Moment hierarchy for the spin-1/2 XYZ model on the doubly decorated face-centred cubic lattice, J = (1, 1), η = 0.8, Δ = 0.2

Spins 1/2 with Pauli matrices X, Y, Z sit on the infinite face-centred cubic lattice with two extra sites in a row on every bond. Its 3D cell has 13 sites (A, B1 to B12), and B11(−1,0,−1) is B11 shifted by (−1,0,−1) cells. Each cell's 18 bonds form two symmetry classes:
class 1, J₁ = 1: A–B1, A–B2, A–B3, A–B4, A–B5, A–B6, A–B7, A–B8, A–B9, A–B10, A–B11(−1,0,−1), A–B12 (making twelve-arm stars)
class 2, J₂ = 1: B1–B2(0,1,1), B3–B11, B4–B8(1,−1,0), B5–B12(0,0,1), B6–B7(0,−1,0), B9–B10(−1,0,0) (making dimers)
H = Σ J (XᵢXⱼ + η YᵢYⱼ + Δ ZᵢZⱼ) counts each bond once, with η = 0.8 and Δ = 0.2. Bound the ground-state energy per site, e.

Bounds and proved ranges are rounded outwards (lower ends down, upper ends up). Gaps and percentages come from the printed numbers.

Let x₁, x₂ be the means of ⟨XX⟩ over each class, y₁, y₂ those of ⟨YY⟩ over each class and z₁, z₂ those of ⟨ZZ⟩ over each class. Then e = (12/13)x₁ + (6/13)x₂ + (48/65)y₁ + (24/65)y₂ + (12/65)z₁ + (6/65)z₂. One bond splits into blocks with ZZ = −1 and 1, with levels −2, 1.6, 0, 0.4. Term by term, e ≥ −(18/13) × 2 > −2.7693.

Any state bounds e from above. These repeat a unit along the given cell vectors, perhaps with commuting or disjoint gates on top, so that interval arithmetic can evaluate them on the infinite lattice.
optimized unit | repeated by | e ≤
26 unentangled spins | (1,0,0) (1,−1,1) (0,1,1) | −1.1316
26 spins with 36 commuting gates exp(−iθSᶻSᶻ), one a bond, in local axes | (1,0,0) (1,−1,1) (0,1,1) | −1.3419
one 15-site and one 11-site cluster | (1,0,0) (1,−1,1) (0,1,1) | −1.3321
one 15-site and one 11-site cluster joined by two 4-site gates | (1,0,0) (1,−1,1) (0,1,1) | −1.3462

The matrix ⟨P†Q⟩ over any list of operators is positive semidefinite in every state. A ground state averaged over symmetries keeps its energy, so entries can be equated under translations and 48 point operations, and many vanish or coincide by spin symmetries and time reversal. Optimizing over the remaining entries, or moments, is a semidefinite program, whose dual certificate is verified in interval arithmetic. Lists are centred on A and B1, with 1 included, and reach is the sum of an operator's sites' distances from the centre, in bonds. For example, with A, B1, B2, B3 as sites 0 to 3, the matrix's real part includes
P \ Q | X₀ | X₁ | X₂ | iZ₀Y₂ | iZ₀Y₃
X₀ | 1 | x₁ | x₁ | y₁ | y₁
X₁ | x₁ | 1 | ⟨X₁X₂⟩ | 0 | 0
X₂ | x₁ | ⟨X₁X₂⟩ | 1 | −z₁ | 0
iZ₀Y₂ | y₁ | 0 | −z₁ | 1 | ⟨Y₂Y₃⟩
iZ₀Y₃ | y₁ | 0 | 0 | ⟨Y₂Y₃⟩ | 1

rung | operators added (how many at each centre) | moments | e ≥ | relative gap to −1.3462 | seconds
1 | X, Y, Z to reach 1 (39+9); H's own bond strings to reach 1 (36+6) | 21 | −1.7120 | 27% | <0.1
2 | X, Y, Z to reach 3 (111+111) | 207 | −1.7109 | 27% | 0.1
3 | other Pauli strings on bonds to reach 1 (72+12) | 207 | −1.5011 | 12% | 0.1
4 | products of spins two steps apart to reach 2 (702+117) | 1059 | −1.4569 | 8.2% | 3
5 | X, Y, Z to reach 5 (759+549); H's own bond strings to reach 3 (72+42); other Pauli strings on bonds to reach 5 (216+216) | 3648 | −1.4315 | 6.3% | 47

Starting from rung 4's −1.4569, each group of operators is either dropped or extended by one shell, and the extensions' gains were used to choose rung 5:
operators | e ≥ if dropped | next reach (how many) | moments | e ≥ if extended
X, Y, Z | −1.5583 | 4 (507+177) | 1323 | −1.4375
H's own bond strings | −1.4734 | 3 (72+42) | 1389 | −1.4568
other Pauli strings on bonds | −1.4684 | 3 (144+84) | 1461 | −1.4453
products of spins two steps apart | −1.5011 | not run | – | –
Dropping X, Y, Z costs most, 0.1014 or 92% of that rung's gap. Of the extensions that were run, that of X, Y, Z gains most, 0.0194 or 18% of that rung's gap. Adding other Pauli strings on bonds gained 0.2098 at first, but only 0.0115 of that is lost by dropping them now.

Rung 5 raises the −2.7693 found by hand to −1.4315, with a separate certificate that isn't printed. So −1.4315 ≤ e ≤ −1.3462, which is 0.2146 to 0.2999 below the unentangled state's −1.1316. Diagonalizing 13 sites with periods (1,0,0) (0,1,0) (0,0,1) gives an uncertified −0.9231, which the upper bound rules out for the infinite lattice. Minimizing and maximizing a mean under rung 4 and e ≤ −1.3462 bounds it too.
symmetry-averaged mean | rung 5, uncertified | best trial state | proved range
x₁ | −0.583 | −0.552 | −0.826 to −0.169
x₂ | −0.927 | −0.984 | ≤ −0.486
y₁ | −0.210 | −0.098 | not run
y₂ | −0.638 | −0.643 | not run
z₁ | −0.106 | −0.074 | not run
z₂ | −0.597 | −0.637 | −0.902 to −0.134
XX on A–B11 (2 steps) | 0.533 | not run | 0.047 to 0.749
XX on A–A(1,0,0) (3 steps) | −0.237 | not run | −0.334 to 0.320
XX on A–B1(0,−1,0) (4 steps) | 0.017 | not run | −0.210 to 0.267
XX on A–B1(1,0,0) (4 steps) | 0.294 | not run | not run

At other values of Δ, rung 4 and a state with commuting gates, its repeating unit and angles chosen afresh for each row, give these bounds, beside some of the rung's uncertified means:
Δ | e ≥ | e ≤ | relative gap | z₁ | z₂ | XX on A–B11
−0.4 | −1.2807 | −1.1611 | 10% | −0.05 | −0.32 | 0.64
−0.2 | −1.3264 | −1.2134 | 9.3% | −0.07 | −0.43 | 0.62
0 | −1.3848 | −1.2740 | 8.7% | −0.09 | −0.53 | 0.57
0.4 | −1.5422 | −1.4164 | 8.9% | −0.15 | −0.69 | 0.45
0.6 | −1.6399 | −1.4965 | 9.6% | −0.19 | −0.76 | 0.39
1 | −1.8799 | −1.6702 | 13% | −0.34 | −0.88 | 0.25